Replacing the long-range repulsion in an acyclic C₁₀H₁₂ hydrocarbon by a short-range lower bound

The molecule is C₁₀H₁₂, with the SMILES C=CC=C(C=C)C(=C)C=C. Its 10 carbons, numbered in that order, have one π orbital each, and the nine bonds are 1–2–3–4–5–6, 7–8, 9–10, 4–7 and 7–9. The Hamiltonian is H = −Σ tᵢⱼhᵢⱼ + U Σ nᵢ↑nᵢ↓ + Σ Vᵢⱼ(nᵢ − 1)(nⱼ − 1), where hᵢⱼ = Σσ (c†ᵢσ cⱼσ + h.c.) hops along a bond. The hopping tᵢⱼ is 2.2 eV on 2–3, 4–5, 4–7 and 7–9, and 2.6 eV on the other bonds, with U = 11.26 eV. The geometry is idealized as flat, with bonds of 1.4 Å and 120° angles; 1–2–3–4, 2–3–4–7, 3–4–5–6, 3–4–7–8 and 4–7–9–10 are trans. The last sum has each pair of atoms once. At r Å apart, Vᵢⱼ is Ohno's form U/√(1 + (Ur/14.4)²) rounded to 0.01 eV, which at the shortest distances gives 7.59 eV at 1.40 Å, 5.25 eV at 2.425 Å and 4.68 eV at 2.80 Å.

E₀ is the lowest energy of this finite Pariser–Parr–Pople model with 10 π electrons. How much of the repulsion can a short-range model keep, while staying below it as an operator?

Bounds are rounded outwards (lower ones down, upper ones up), and the uniform repulsion W is rounded down. Errors come from the printed numbers.

Up to one-body terms the repulsion is ½Σᵢⱼ Vᵢⱼnᵢnⱼ, with Vᵢᵢ = U. Some of its rows are:
atom 1: 11.26, 7.59, 5.25, 3.67, 3.28, 2.51, 2.87, 2.31, 2.77, 2.20
atom 2: 7.59, 11.26, 7.59, 5.25, 4.68, 3.28, 3.67, 2.87, 3.28, 2.51
atom 3: 5.25, 7.59, 11.26, 7.59, 5.25, 3.67, 5.25, 3.67, 4.68, 3.28
atom 4: 3.67, 5.25, 7.59, 11.26, 7.59, 5.25, 7.59, 5.25, 5.25, 3.67
atom 5: 3.28, 4.68, 5.25, 7.59, 11.26, 7.59, 5.25, 4.68, 3.67, 2.87
atom 6: 2.51, 3.28, 3.67, 5.25, 7.59, 11.26, 4.68, 5.25, 3.28, 2.77
atom 7: 2.87, 3.67, 5.25, 7.59, 5.25, 4.68, 11.26, 7.59, 7.59, 5.25
atom 8: 2.31, 2.87, 3.67, 5.25, 4.68, 5.25, 7.59, 11.26, 5.25, 4.68

Put xᵢ = nᵢ − 1, so that Σxᵢ = 0; all eigenvalues below are on such neutral vectors. If V − W is positive semidefinite on them, dropping ½x·(V − W)x can only lower the energy. This is Onsager's argument, and it leaves the repulsion W and a one-body potential. The simpler model's ground state, tried in the full H, also gives an upper bound. A uniform on-site W can be as large as V's least eigenvalue, 1.770 eV, whose charge pattern is (0.04, −0.17, 0.33, −0.58, 0.30, −0.09, 0.53, −0.18, −0.30, 0.11). With W = 1.76 eV, the dropped term's mean in H's numerical ground state is spread over V's eigenvectors as follows.

eigenvalue v | ⟨x²⟩ along it | ½(v − 1.76)⟨x²⟩
1.770 | 0.6665 | 0.003
2.441 | 0.6833 | 0.233
2.951 | 0.5545 | 0.330
3.664 | 0.6099 | 0.581
4.324 | 0.5280 | 0.677
6.732 | 0.1482 | 0.368
8.100 | 0.2307 | 0.731
12.677 | 0.0684 | 0.373
16.368 | 0.0483 | 0.353

A small semidefinite program then chooses, for each of three ranges, a W that is positive semidefinite on neutral vectors and makes that mean nearly least, and V − W ⪰ 0 is checked exactly after rounding. The table has each entry where some W isn't 0.

atom or pair | V | W on-site | W up to one bond | W up to two bonds
1 | 11.26 | 5.93 | 5.82 | 8.82
2 | 11.26 | 0.43 | 3.39 | 5.71
3 | 11.26 | 3.31 | 4.09 | 6.00
4 | 11.26 | 0.98 | 3.35 | 5.31
5 | 11.26 | 2.16 | 5.14 | 5.47
6 | 11.26 | 3.47 | 5.32 | 4.80
7 | 11.26 | 1.08 | 4.14 | 5.78
8 | 11.26 | 3.66 | 4.85 | 5.59
9 | 11.26 | 1.45 | 5.11 | 3.05
10 | 11.26 | 4.15 | 6.80 | 5.26
1–2 | 7.59 | 0 | 1.25 | 3.91
2–3 | 7.59 | 0 | 0.88 | 2.86
3–4 | 7.59 | 0 | 0.92 | 2.06
4–5 | 7.59 | 0 | 1.23 | 2.12
4–7 | 7.59 | 0 | 1.13 | 2.67
5–6 | 7.59 | 0 | 2.27 | 2.00
7–8 | 7.59 | 0 | 1.52 | 2.22
7–9 | 7.59 | 0 | 1.28 | 1.62
9–10 | 7.59 | 0 | 2.58 | 0.75
1–3 | 5.25 | 0 | 0 | 2.16
2–4 | 5.25 | 0 | 0 | 0.03
3–5 | 5.25 | 0 | 0 | 0.49
3–7 | 5.25 | 0 | 0 | 0.86
4–6 | 5.25 | 0 | 0 | 0.63
4–8 | 5.25 | 0 | 0 | 0.87
4–9 | 5.25 | 0 | 0 | 0.40
5–7 | 5.25 | 0 | 0 | 0.55
7–10 | 5.25 | 0 | 0 | 0.21
8–9 | 5.25 | 0 | 0 | −0.16

Each interacting model's energy is certified by Barta's inequality in Lieb's cone of spin-reflection-positive states, in about 0.2 s. The best determinant found, which breaks spin symmetry with |n↑ − n↓| up to 0.18, gives −19.539 eV, which is 1.628 eV above the last row's upper bound. Errors are measured from that bound, as shares of this correlation energy.

W | largest eigenvalue of V − W | dropped term's mean in H's state | Σ⟨nᵢ↑nᵢ↓⟩ in the simpler model | E₀ ≥ | E₀ ≤ | lower bound's error
none (Hartree) | 16.37 | 6.763 | 2.50 | −29.555 | −19.316 | 515%
uniform on-site | 14.61 | 3.649 | 2.17 | −25.448 | −20.365 | 263%
on-site | 13.74 | 2.211 | 1.97 | −23.742 | −20.687 | 158%
up to one bond | 9.71 | 1.157 | 1.90 | −22.439 | −21.027 | 78%
up to two bonds | 7.89 | 0.683 | 1.84 | −21.901 | −21.108 | 45%
all of V | 0.00 | 0.000 | 1.77 | −21.168 | −21.167 | –

Cutting V off in the fluctuations x, while keeping the one-body potential, isn't safe. Taking U alone or U and the bonds' Vᵢⱼ as W leaves least eigenvalues of −9.49 and −10.61 eV in V − W, and gives energies of about −12.175 and −24.308 eV, the first of which is above E₀.